²³F in the d5/2–s1/2–d3/2 shell model with a surface delta force, spin 5/2

²³F is modelled as one proton and six neutrons outside an inert ¹⁶O core, in the finite basis of the orbits 0d5/2, 1s1/2 and 0d3/2 at ε = 0, 0.9 and 5.1 MeV. They interact only through the surface delta force −4πA δ(Ω₁₂), with all radial integrals set to 1 and A = 0.7 MeV. Bound E, the lowest of the 302 levels with spin I = 5/2.

Bounds are rounded outwards (lower ones down, upper ones up). Gaps come from the printed numbers, and each set of other percentages is rounded to sum to 100%, counting any unlisted rest.

Diagonal elements of the interaction V, in MeV:
d5/2–d5/2, J = 0…5: −2.10, −1.14, −0.48, −0.64, −0.20, −1.00
d5/2–s1/2, J = 2, 3: −0.56, −1.40 (T = 0) and −0.84, 0 (T = 1)
d5/2–d3/2, J = 1…4: −2.52, −1.00, −0.52, −1.00 (T = 0) and 0, −0.24, 0, −0.80 (T = 1)
s1/2–s1/2, J = 0, 1: −0.70, −0.70
s1/2–d3/2, J = 1, 2: −1.40, −0.84 (T = 0) and 0, −0.56 (T = 1)
d3/2–d3/2, J = 0…3: −1.40, −0.84, −0.28, −0.84
Between J = 0 pairs in d5/2, s1/2, d3/2, V ≈ [−2.10, −1.21, −1.71; −1.21, −0.70, −0.99; −1.71, −0.99, −1.40].

Average over all determinants of protons (d5/2)¹, neutrons (d5/2)⁶. Pair counts times means of the unrounded V, isospin 0 then 1, are 3.5·(−0.900) + 17.5·(−0.420) for d5/2–d5/2. With Σε = 0, this centroid, taken without regard to spin, is −10.50.

H is the sum over 21 pairs of V + (ε₁ + ε₂)/6, whose lowest eigenvalues, with their (J, T), are at least −3.708 (0, 1), −3.633 (1, 0), −2.202 (3, 0) and −1.947 (2, 1). So E ≥ 21·(−3.708) ≥ −77.87. By Sasaki's bound one pair state holds at most (7 − 1)/2 = 3 pairs, so filling the multiplets gives E ≥ 9·(−3.708) + 9·(−3.633) + 3·(−2.202) ≥ −72.68.

Minimizing ⟨H⟩ over two-body density matrices that obey necessary conditions gives a lower bound. Coupled to good angular momentum, the matrix has 63 entries, with ⟨I²⟩ = 35/4 (which fixes the spin only on average) and ⟨T²⟩ ≥ 35/4. D, Q and G require ⟨O†O⟩ ≥ 0 for O = aa, a†a† and a†a, and T1 and T2 require ⟨O†O + OO†⟩ ≥ 0 for a†a†a† and a†a†a, in blocks labelled by the rank and isospin of O. Where a row's optimum clearly violates a block not yet imposed, one is named. The last row gives up isospin averaging, to fix exactly Z = 1 valence proton.
conditions | blocks, largest size | E ≥ | gap | violated eigenvalue | time
D | 10, 5 | −47.13 | 1227% | G(1, 0): −2.2 | 20 ms
DQ | 20, 5 | −47.13 | 1227% | G(1, 0): −2.2 | 30 ms
DG | 22, 8 | −19.34 | 220% | T2(5/2, 1/2): −0.14 | 90 ms
DQG | 32, 8 | −19.34 | 220% | T2(5/2, 1/2): −0.14 | 0.1 s
+T1 | 45, 22 | −19.22 | 216% | T2(3/2, 1/2): −0.13 | 0.2 s
+T2 | 60, 66 | −16.44 | 115% | – | 1 s
+sharp Z | 64, 130 | −13.62 | 13% | – | 27 s
From above, diagonalization (1,068 states, 40 ms) gives −13.26. So −13.62 ≤ E ≤ −13.26 MeV, with the lower bound from the +sharp Z row, whose own certificate isn't printed. Gaps to that upper bound are shares of 2.76 MeV, the trial state's gain below the centroid.

In the trial state, the DQG certificate's squares make up its gap of 6.08 MeV (D 57%, G 43%). Of its 12 G blocks, these matter most. Listed, from unrounded values, are the lowest eigenvalue at the DQ optimum, the MeV lost if the block is dropped, its squares' value in the trial state, and the main transitions in its leading square.
block | eigenvalue | loss | value | transitions
(3, 0) | −1.02 | 5.5 | 1.10 | 34% d3/2→d5/2, 20% s1/2→d5/2, 20% d5/2→s1/2
(1, 0) | −2.19 | 3.0 | 0.25 | 62% d3/2→d5/2, 22% d3/2→d3/2, 6% s1/2→s1/2
(2, 0) | −1.05 | 1.0 | 0.51 | 44% d3/2→d5/2, 39% d3/2→s1/2, 8% s1/2→d3/2
(2, 1) | −0.15 | 0.40 | 0.77 | 47% d3/2→s1/2, 30% d3/2→d5/2, 12% s1/2→d5/2

The orbits' occupations (uncertified), and the number of pairs in the fullest J = 0 isotriplet:
optimum | d5/2 | s1/2 | d3/2 | pairs
DQ | 3.65 | 1.75 | 1.59 | 12.50
DQG | 4.91 | 1.51 | 0.58 | 1.49
+T1 | 4.86 | 1.46 | 0.67 | 1.41
+T2 | 5.13 | 1.49 | 0.38 | 1.40
diagonalization | 5.80 | 0.99 | 0.21 | 1.44

The lowest level of each of these spins, with the same H, has these two lower bounds and upper bound:
I | DQG | +T2, proton number fixed exactly | E ≤
1/2 | −19.95 | −13.44 | −12.88
3/2 | −19.75 | −13.71 | −11.29
5/2 | −19.34 | −13.62 | −13.26
7/2 | −18.73 | −13.14 | −11.75
9/2 | −17.85 | −12.29 | −11.13
11/2 | −16.70 | −11.07 | −9.95
13/2 | −15.24 | −9.43 | −8.78
These figures can't order I = 1/2 or 3/2 against I = 5/2. Above the I = 5/2 level, I = 7/2 lies at 0.12 to 1.87, I = 9/2 lies at 0.97 to 2.49 and I = 11/2 lies at 2.19 to 3.67 MeV, and I = 13/2 lies above it too.